The magnetization curve of a spin-(1, ½, ½, ½) Heisenberg strip with four sites and one hexagon per cell

Each cell n ∈ ℤ has spins aₙ, bₙ, cₙ and dₙ of lengths 1, ½, ½ and ½ (ħ = 1), and

H = H₀ − h Sᶻ_total, with H₀ = Σₙ [aₙ·bₙ + cₙ·aₙ₊₁ + aₙ·aₙ₊₁ + bₙ·dₙ + dₙ·cₙ₊₁].

Bound M, the ground state's Sᶻ per cell, for h ≥ 0.

Bounds on energies, M and h are rounded outwards (lower ones down, upper ones up). Widths come from the printed bounds.

Let e(h) be the ground-state energy per cell. At h = 4, the translates of

K = a₂·b₂ + c₂·a₃ + a₂·a₃ + b₂·d₂ + d₁·c₂ − 2 aᶻ₂ − 2 aᶻ₃ − 4 bᶻ₂ − 4 cᶻ₂ − 2 dᶻ₁ − 2 dᶻ₂

add up to H. The lowest sectors of K begin at −6.454 for total Sᶻ = 1 (30 states), −7.786 for 2 (17), −8.16402 for 3 (6) and −7.5 for 4 (1). The lowest is a root of 4λ³ + 76λ² + 469λ + 940. So e(4) ≥ −8.165.

Below, L ≤ e comes in the same way from clusters of up to ten spins, with optimized weights. These are separate certificates, which are not printed, and L(4) = −7.937 improves on the bound from K. A matrix-product state with ⟨H₀⟩ ≤ ε and magnetization m (both rounded safely) gives e ≤ U = ε − hm, rounded up. Reversing all spins shows that M ≥ 0 for h > 0. A ground state at h is a trial state at h′, so (h′ − h)M ≤ U(h) − L(h′), and the best h′ on each side gives the last column. A cluster certificate proves M = 2.5 for h > 5.274.

h | ε | m | U | L | proved M
0 | −3.3344 | 0 | −3.3344 | −3.558 | within ±0.43
0.5 | −3.274 | 0.2234 | −3.3857 | −3.612 | 0 to 0.70
1 | −3.0507 | 0.5182 | −3.5689 | −3.762 | 0.01 to 1.02
1.5 | −2.5973 | 0.8786 | −3.9152 | −4.076 | 0.30 to 1.37
2 | −1.9387 | 1.2563 | −4.4513 | −4.598 | 0.75 to 1.66
2.5 | −1.3185 | 1.5341 | −5.1537 | −5.299 | 1.11 to 1.86
3 | −0.7928 | 1.726 | −5.9708 | −6.106 | 1.37 to 1.97
3.5 | −0.2755 | 1.8854 | −6.8744 | −7.01 | 1.57 to 2.13
4 | 0.2865 | 2.0354 | −7.8551 | −7.937 | 1.74 to 2.24
4.5 | 0.8856 | 2.1764 | −8.9082 | −9.012 | 1.94 to 2.35
5 | 1.5798 | 2.3223 | −10.0317 | −10.093 | 2.09 to 2.44
5.5 | 2.5 | 2.5 | −11.25 | −11.25 | 2.5

The trial magnetization rises at every step of this grid until it saturates.

At h = 2.5, the rows 2 and 4 give (−4.598 + 5.1537)/0.5 ≤ M ≤ (−5.1537 + 7.937)/1.5. That interval depends on the cluster (a run of sites in the order a₁, b₁, c₁, d₁, a₂, …) as follows.

best of up to three clusters of each length, by the sum of both L | L(2) | L(4) | M(2.5) | width, as a part of saturation | time
d₁…a₃ | −4.966 | −8.165 | 0.37 to 2.01 | 66% | 0.04 s
c₁…a₃ | −4.89 | −8.151 | 0.52 to 2.00 | 59% | 0.1 s
c₁…b₃ | −4.825 | −8.137 | 0.65 to 1.99 | 54% | 0.08 s
b₁…b₃ | −4.823 | −8.136 | 0.66 to 1.99 | 53% | 0.2 s
first table (up to 10 spins) | −4.598 | −7.937 | 1.11 to 1.86 | 30% | 0.7 s

The rounded table can't prove an exactly flat plateau, but it limits how wide one can be. A state of magnetization M has ⟨H₀⟩ ≥ L + hM for every row of the first table. To be a ground state it must lie at or below every trial energy, which is possible only between the fields listed here for chosen values of M.

M | ⟨H₀⟩ ≥ | lowest h | highest h
1/2 | −3.262 | (−3.262 + 3.3344)/0.5 ≥ 0.14 | (−1.9387 + 3.262)/(1.2563 − 0.5) ≤ 1.75
3/2 | −1.549 | (−1.549 + 2.5973)/(1.5 − 0.8786) ≥ 1.68 | (−0.2755 + 1.549)/(1.8854 − 1.5) ≤ 3.31